Ising model on the spinel cation lattice, with J₁, J₂, J₄, J₅ and h

The infinite spinel cation lattice has sites (1,1,−3), (3,−1,−1) of type A and (0,0,0), (2,2,0), (2,0,2), (0,2,2) of type B, repeated with periods (4,4,0), (4,0,4) and (0,4,4), with metric R² = x² + y² + z². Each site has a spin σ = ±1, and H = Σ J σᵢσⱼ − Σ h σᵢ, counting each pair once, with couplings labelled by symmetry class.

class | R² | example | pairs per site
1 | 8 | (0,0,0) to (2,2,0), B–B | 2
2 | 11 | (−3,1,1) to (0,0,0), A–B | 4
4 | 24 | (0,0,0) to (4,−2,2), B–B | 4
5 | 27 | (5,1,1) to (0,0,0), A–B | 4

Bound the ground-state energy per site, E₀, for (J₁, J₂, J₄, J₅, h) = (4, 1, −1, 1, 12), (6, 1, −1, −2, 14) and (6, 5, 2, 1, 7).

With spatial averages M = ⟨σ⟩ and C = ⟨σᵢσⱼ⟩, the energy per site is E = 2J₁C₁ + 4J₂C₂ + 4J₄C₄ + 4J₅C₅ − (1/3)hM_A − (2/3)hM_B. An inequality that holds in every state of a small cluster can be averaged over all the cluster's symmetry images. That makes it a linear constraint on these moments in any configuration, periodic or not. Below, a, b, c, … are the values on a cluster's sites, in order, and brackets give the classes of their pairs. Each step adds a constraint that the last optimum violates, and minimizes E again. The steps were picked from a wider search, with the final certificate known.

For (4, 1, −1, 1, 12), E = −4M_A − 8M_B + 8C₁ + 4C₂ − 4C₄ + 4C₅. Term by term, E ≥ −32 at the moments (M_A, M_B, C₁, C₂, C₄, C₅) = (1, 1, −1, −1, 1, −1).
On the pair a (0,0,0), b (−3,1,1) [types BA; in class 2], L₁ = ⟨(1−a)(1−b)⟩ = 1 − M_A − M_B + C₂ ≥ 0. It was −2 at the last optimum; now linear programming gives E ≥ −24 at (1, 1, −1, 1, 1, −1).
On (0,0,0), (2,2,0) [types BB; in class 1], L₂ = ⟨(1−a)(1−b)⟩ = 1 − 2M_B + C₁ ≥ 0. It was −2; now E ≥ −20 at (1, 0, −1, 0, 1, −1).
On the triangle a (0,0,0), b (2,2,0), c (4,−2,2) [types BBB; ab in class 1; ac, bc in 4], ⟨(a+b−c)²⟩ = 3 + 2C₁ − 4C₄ ≥ 1, as the sum is odd, so L₃ = 1 + C₁ − 2C₄ ≥ 0. It was −2; now E ≥ −16 at (1, 0, −1, 0, 0, −1).
On (0,0,0), (5,1,1), (0,2,2) [types BAB; ac in 1; ab, bc in 5], (a+b+c)² ≥ 1 gives L₄ = 1 + C₁ + 2C₅ ≥ 0. It was −2; now E ≥ −12 at (1, 0, −1, 0, 0, 0).
On (0,0,0), (2,2,0), (2,0,2) [types BBB; all pairs in class 1], (a+b+c)² ≥ 1 gives L₅ = 1 + 3C₁ ≥ 0. It was −2; now E ≥ −32/3 at (1, 1/3, −1/3, 1/3, 1/3, −1/3).
On the tetrahedron a (0,0,0), b (2,2,0), c (−3,1,1), d (2,0,2) [types BBAB; ab, ad, bd in 1; ac in 2; bc, cd in 5], ⟨(a+b+c+d−1)²⟩ = 5 − 2M_A − 6M_B + 6C₁ + 2C₂ + 4C₅ ≥ 1, so L₆ = 2 − M_A − 3M_B + 3C₁ + C₂ + 2C₅ ≥ 0. It was −4/3; now E ≥ −8 at (1, 1, 1, 1, 1, −1).
The certificate is E + 8 = 2L₁ + 2L₃ + 2L₆, in which no term is negative. From above, a search of periodic cells suggests σ = −1 on type A and σ = +1 on type B. Per cell 0 of 12, 24 of 24, 0 of 24 and 24 of 24 pairs are antiparallel, and the moments are (−1, 1, 1, −1, 1, −1), so E₀ = −8.
Relative to the ordering energy (a uniformly random configuration’s energy minus this one’s), 8, the gap went 300%, 200%, 150%, 100%, 50%, 33%, 0, and dropping one constraint reopens it to 50% (L₁), 33% (L₃) or 33% (L₆).

For (6, 1, −1, −2, 14), E = −(14/3)M_A − (28/3)M_B + 12C₁ + 4C₂ − 4C₄ − 8C₅. With L₁ to L₆, E ≥ −178/9 at (1, 1/3, −1/3, 1/3, 1/3, 1).
On (0,0,0), (5,1,1) [types BA; in class 5], L₇ = ⟨(1+a)(1−b)⟩ = 1 − M_A + M_B − C₅ ≥ 0. It was −2/3; now E ≥ −58/3 at (1/3, 1/3, −1/3, −1/3, 1/3, 1).
On the sites of L₄, (a−b+c)² ≥ 1 gives L₈ = 1 + C₁ − 2C₅ ≥ 0. It was −4/3; now E ≥ −130/9 at (1, 1/3, −1/3, 1/3, 1/3, 1/3).
On the regular tetrahedron a (0,0,0), b (2,2,0), c (2,0,2), d (0,2,2) [types BBBB; all pairs in class 1], ⟨(a+b+c+d−1)²⟩ = 5 − 8M_B + 12C₁ ≥ 1, so L₉ = 1 − 2M_B + 3C₁ ≥ 0. It was −2/3; now E ≥ −40/3 at (1, 1/2, 0, 1/2, 1/2, 1/2).
The certificate is E + 40/3 = 4L₁ + L₂ + 2L₃ + 4L₈ + (5/3)L₉ + (2/3)(1 − M_A). Take σ = −1 only at (2,4,−2), (0,0,0), (4,−2,2), (−2,2,4), with periods (8,0,0), (0,8,0), (0,0,8) (24-site cell). Per cell 24 of 48, 24 of 96, 24 of 96 and 24 of 96 pairs are antiparallel, which matches the optimum, so E₀ = −40/3.
Relative to the ordering energy, 40/3, the gap went 48%, 45%, 8.3%, 0, and dropping one constraint reopens it to 43% (L₁), 5.0% (L₂), 15% (L₃), 30% (L₈) or 8.3% (L₉). For general couplings the multipliers are 4J₂ on L₁, (h − 2J₁ − 6J₂ − 2J₄ − 2J₅)/2 on L₂, −2J₄ on L₃, −2J₅ on L₈, (6J₁ + 6J₂ + 6J₄ + 6J₅ − h)/6 on L₉ and (h − 12J₂)/3 on (1 − M_A). Varying h alone, the proof holds for 12 ≤ h ≤ 24. Above 24 the structure is beaten by σ = +1 everywhere, with moments (1, 1, 1, 1, 1, 1).

For (6, 5, 2, 1, 7), E = −(7/3)M_A − (14/3)M_B + 12C₁ + 20C₂ + 8C₄ + 4C₅. With L₁ to L₉, E ≥ −293/9 at (1/3, −1/3, −1/3, −1, −1, −1/3).
On (0,0,0), (−3,1,1), (0,2,2) [types BAB; ac in 1; ab, bc in 2], (a+b+c)² ≥ 1 gives L₁₀ = 1 + C₁ + 2C₂ ≥ 0. It was −4/3; now E ≥ −67/3 at (−1, 1, 1, −1, −1, −1).
On (0,0,0), (4,−2,2) [types BB; in class 4], L₁₁ = ⟨(1−a)(1−b)⟩ = 1 − 2M_B + C₄ ≥ 0. It was −2; now E ≥ −127/6 at (1/2, 0, 0, −1/2, −1, −1/2).
On (0,0,0), (5,1,1), (4,−2,2) [types BAB; bc in 2; ac in 4; ab in 5], (a+b+c)² ≥ 1 gives L₁₂ = 1 + C₂ + C₄ + C₅ ≥ 0. It was −1; now E ≥ −170/9 at (2/3, 0, −1/3, −1/3, −1, 1/3).
On (0,0,0), (−3,1,1), (−2,4,2) [types BAB; ab, bc in 2; ac in 4], (a+b+c)² ≥ 1 gives L₁₃ = 1 + 2C₂ + C₄ ≥ 0. It was −2/3; now E ≥ −139/9 at (1, −1/3, −1/3, −1/3, −1/3, −1/3).
On a (−2,−2,0), b (0,0,0), c (−3,1,1), d (2,0,2), e (0,2,2) [types BBABB; ab, bd, be, de in 1; ac, bc, ce in 2; ad, ae in 4; cd in 5], ⟨(a+b+2c+d+e−1)²⟩ = 9 − 4M_A − 8M_B + 8C₁ + 12C₂ + 4C₄ + 4C₅ ≥ 1, so L₁₄ = 2 − M_A − 2M_B + 2C₁ + 3C₂ + C₄ + C₅ ≥ 0. It was −2/3; now E ≥ −125/9 at (7/9, −5/9, −1/3, −1/3, −1/3, −1/3).
On a (0,−2,−2), b (3,−1,−1), c (0,0,0), d (2,2,0), e (2,0,2) [types BABBB; ac, cd, ce, de in 1; ab, bc, bd, be in 2; ad, ae in 4], ⟨(a+b+c+d+e)²⟩ = 5 + 8C₁ + 8C₂ + 4C₄ ≥ 1, so L₁₅ = 1 + 2C₁ + 2C₂ + C₄ ≥ 0. It was −2/3; now E ≥ −12 at (1, −1/2, 0, −1/2, 0, −1/2).
The certificate is E + 12 = (5/3)L₁₀ + (5/3)L₁₂ + (7/6)L₁₃ + (7/3)L₁₄ + (17/6)L₁₅. Take σ = −1 only where x + y − z ≡ 0 mod 8 (6-site cell). Per cell 6 of 12, 18 of 24, 12 of 24 and 18 of 24 pairs are antiparallel, which matches the optimum, so E₀ = −12.
Relative to the ordering energy, 12, the gap went 171%, 86%, 76%, 57%, 29%, 16%, 0, and dropping one constraint reopens it to 3.5% (L₁₀), 9.7% (L₁₃), 9.7% (L₁₄) or 16% (L₁₅). Dropping just L₁₂ costs nothing. For general couplings the multipliers are 0 on L₁, (6J₂ − 12J₄ + 6J₅ − h)/3 on L₁₀, (12J₅ − h)/3 on L₁₂, (6J₂ + 12J₄ + h − 6J₁ − 18J₅)/6 on L₁₃, h/3 on L₁₄ and (6J₁ − 6J₂ + 12J₄ − 6J₅ − h)/6 on L₁₅. Varying h alone, the proof holds for 0 ≤ h ≤ 12.

The searches whose results were kept took 1 s.